Testing the harmonic approximation for a sextic potential in four dimensions

(a) A particle in four dimensions has H = −∇² + V with V = r⁶ + 4r⁴ + r²/2 (ħ²/2m = 1). E₀ is its lowest energy with angular momentum ℓ = 3. Let C be the estimate of E₀ from the harmonic approximation at the minimum of V. Prove or refute the claim E₀ ≥ C.
(b) As in (a), with V = r⁶ + 4r⁴ + 2r².
(c) As in (a), with V = r⁶ + 4r⁴ + 9r².

Bounds are rounded outwards (lower ones down, upper ones up), and in the proof C is rounded towards E₀. Gaps and percentages come from the rounded numbers as printed.

(a) Writing ψ = r³Yf(r), with Y a spherical harmonic, makes f a radial function in 10 dimensions, with ∇²f = f″ + 9f′/r and weight r⁹.

V is least at r = 0, where V ≈ (1/2)r², a 10-dimensional oscillator. So C = 10√(1/2) = 5√2 < 7.08.

For real W(r), integrating ‖f′ + Wf‖² by parts gives H = A†A + U, with A = d/dr + W and U = V + div W − W², where div W = W′ + 9W/r (it is enough to treat f that vanish near r = 0). As A†A ≥ 0, E₀ ≥ inf U, and a number lies under U if the difference can be written with no negative term. With W = ar, U = r⁶ + 4r⁴ + (1/2 − a²)r² + 10a, and inf U is largest near a = 3.94. For W = 4r,
  div W = 40 and W² = 16r²
  U = r⁶ + 4r⁴ − 31r²/2 + 40
  U − 115/4 = r⁶ + 4r⁴ − 31r²/2 + 45/4 = r²(r² − 5/4)² + (13/2)(r² − 21/16)² + 27/512 ≥ 0
so E₀ ≥ 115/4 = 28.75. That exceeds C, so the claim is true here.

Upper bound. The mean energy of any trial state is at least E₀. Take f = φ = r e^(−5r²/2), so that f′/φ = 1/r − 5r. Averaging over the normalized φ², ⟨rⁿ⁺²⟩/⟨rⁿ⟩ = (n + 12)/10, so ⟨1/r²⟩ = 1, ⟨r²⟩ = 6/5, ⟨r⁴⟩ = 42/25 and ⟨r⁶⟩ = 336/125. Then
  kinetic = ⟨25r² − 10 + 1/r²⟩ = 30 − 10 + 1 = 21
  potential = ⟨r⁶ + 4r⁴ + r²/2⟩ = 336/125 + 168/25 + 3/5 = 1251/125
and E₀ ≤ 21 + 1251/125 = 3876/125 < 31.01.

So 28.75 ≤ E₀ ≤ 31.01, a gap of 7.3% of the height above the bottom of the well. Numerically (uncertified) E₀ ≈ 30.928. On the same scale the lower bound misses it by 7.0%, and the upper by 0.27%. C ≈ 7.071 lies below the numerical E₀ by 77% of that scale.

(b) V is least at r = 0, where V ≈ 2r², a 10-dimensional oscillator. So C = 10√2 < 14.143.

With W = ar, U = r⁶ + 4r⁴ + (2 − a²)r² + 10a, and inf U is largest near a = 4.05. For W = 4r,
  div W = 40 and W² = 16r²
  U = r⁶ + 4r⁴ − 14r² + 40
  U − 245/8 = r⁶ + 4r⁴ − 14r² + 75/8 = r²(r² − 1)² + 6(r² − 5/4)² ≥ 0
so E₀ ≥ 245/8 = 30.625. That exceeds C, so the claim is true here.

Upper bound. The state f = e^(−ar²/2) has ⟨rⁿ⁺²⟩/⟨rⁿ⟩ = (n + 10)/(2a), and kinetic energy 5a. So ⟨H⟩ = 5a + 210/a³ + 120/a² + 10/a, which has a minimum near a = 4.40, and a = 9/2 gives E₀ ≤ 45/2 + 560/243 + 160/27 + 20/9 = 16015/486 < 32.953.

A more flexible state does better. Take f = (1 + 14r²/5)φ with φ = e^(−14r²/5), so that f′/φ = −392r³/25. Averaging over the normalized φ², ⟨rⁿ⁺²⟩/⟨rⁿ⟩ = 5(n + 10)/56, so ⟨r²⟩ = 25/28, ⟨r⁴⟩ = 375/392, ⟨r⁶⟩ = 1875/1568, ⟨r⁸⟩ = 9375/5488 and ⟨r¹⁰⟩ = 421875/153664. Then
  norm = ⟨196r⁴/25 + 28r²/5 + 1⟩ = 15/2 + 5 + 1 = 27/2
  kinetic = ⟨153664r⁶/625⟩ = 294
  potential = ⟨196r¹⁰/25 + 924r⁸/25 + 977r⁶/25 + 76r⁴/5 + 2r²⟩ = 16875/784 + 12375/196 + 73275/1568 + 1425/98 + 25/14 = 231625/1568
and E₀ ≤ (294 + 231625/1568)/(27/2) < 32.721.

So 30.625 ≤ E₀ ≤ 32.721, a gap of 6.4% of the height above the bottom of the well. Numerically (uncertified) E₀ ≈ 32.6859. On the same scale the lower bound misses it by 6.3%, and the upper bounds 32.953 and 32.721 by 0.82% and 0.11%. C ≈ 14.1421 lies below the numerical E₀ by 57% of that scale.

(c) V is least at r = 0, where V ≈ 9r², a 10-dimensional oscillator. So C = 10·3 = 30.

With W = ar, U = r⁶ + 4r⁴ + (9 − a²)r² + 10a, and inf U is largest near a = 4.61. For W = 5r,
  div W = 50 and W² = 25r²
  U = r⁶ + 4r⁴ − 16r² + 50
  U − 305/8 = r⁶ + 4r⁴ − 16r² + 95/8 = (r² − 4/3)²(r² + 20/3) + 5/216 ≥ 0
so E₀ ≥ 305/8 = 38.125. That exceeds C, so the claim is true here.

Upper bound. The state f = e^(−ar²/2) has ⟨rⁿ⁺²⟩/⟨rⁿ⟩ = (n + 10)/(2a), and kinetic energy 5a. So ⟨H⟩ = 5a + 210/a³ + 120/a² + 45/a, which has a minimum near a = 4.90, and a = 5 gives E₀ ≤ 25 + 42/25 + 24/5 + 9 = 1012/25 = 40.48.

A more flexible state does better. Take f = (1 + 2r²)φ with φ = e^(−3r²), so that f′/φ = −12r³ − 2r. Averaging over the normalized φ², ⟨rⁿ⁺²⟩/⟨rⁿ⟩ = (n + 10)/12, so ⟨r²⟩ = 5/6, ⟨r⁴⟩ = 5/6, ⟨r⁶⟩ = 35/36, ⟨r⁸⟩ = 35/27 and ⟨r¹⁰⟩ = 35/18. Then
  norm = ⟨4r⁴ + 4r² + 1⟩ = 10/3 + 10/3 + 1 = 23/3
  kinetic = ⟨144r⁶ + 48r⁴ + 4r²⟩ = 140 + 40 + 10/3 = 550/3
  potential = ⟨4r¹⁰ + 20r⁸ + 53r⁶ + 40r⁴ + 9r²⟩ = 70/9 + 700/27 + 1855/36 + 100/3 + 15/2 = 13615/108
and E₀ ≤ (550/3 + 13615/108)/(23/3) = 33415/828 < 40.357.

So 38.125 ≤ E₀ ≤ 40.357, a gap of 5.5% of the height above the bottom of the well. Numerically (uncertified) E₀ ≈ 40.3254. On the same scale the lower bound misses it by 5.5%, and the upper bounds 40.480 and 40.357 by 0.38% and 0.078%. C = 30 lies below the numerical E₀ by 26% of that scale.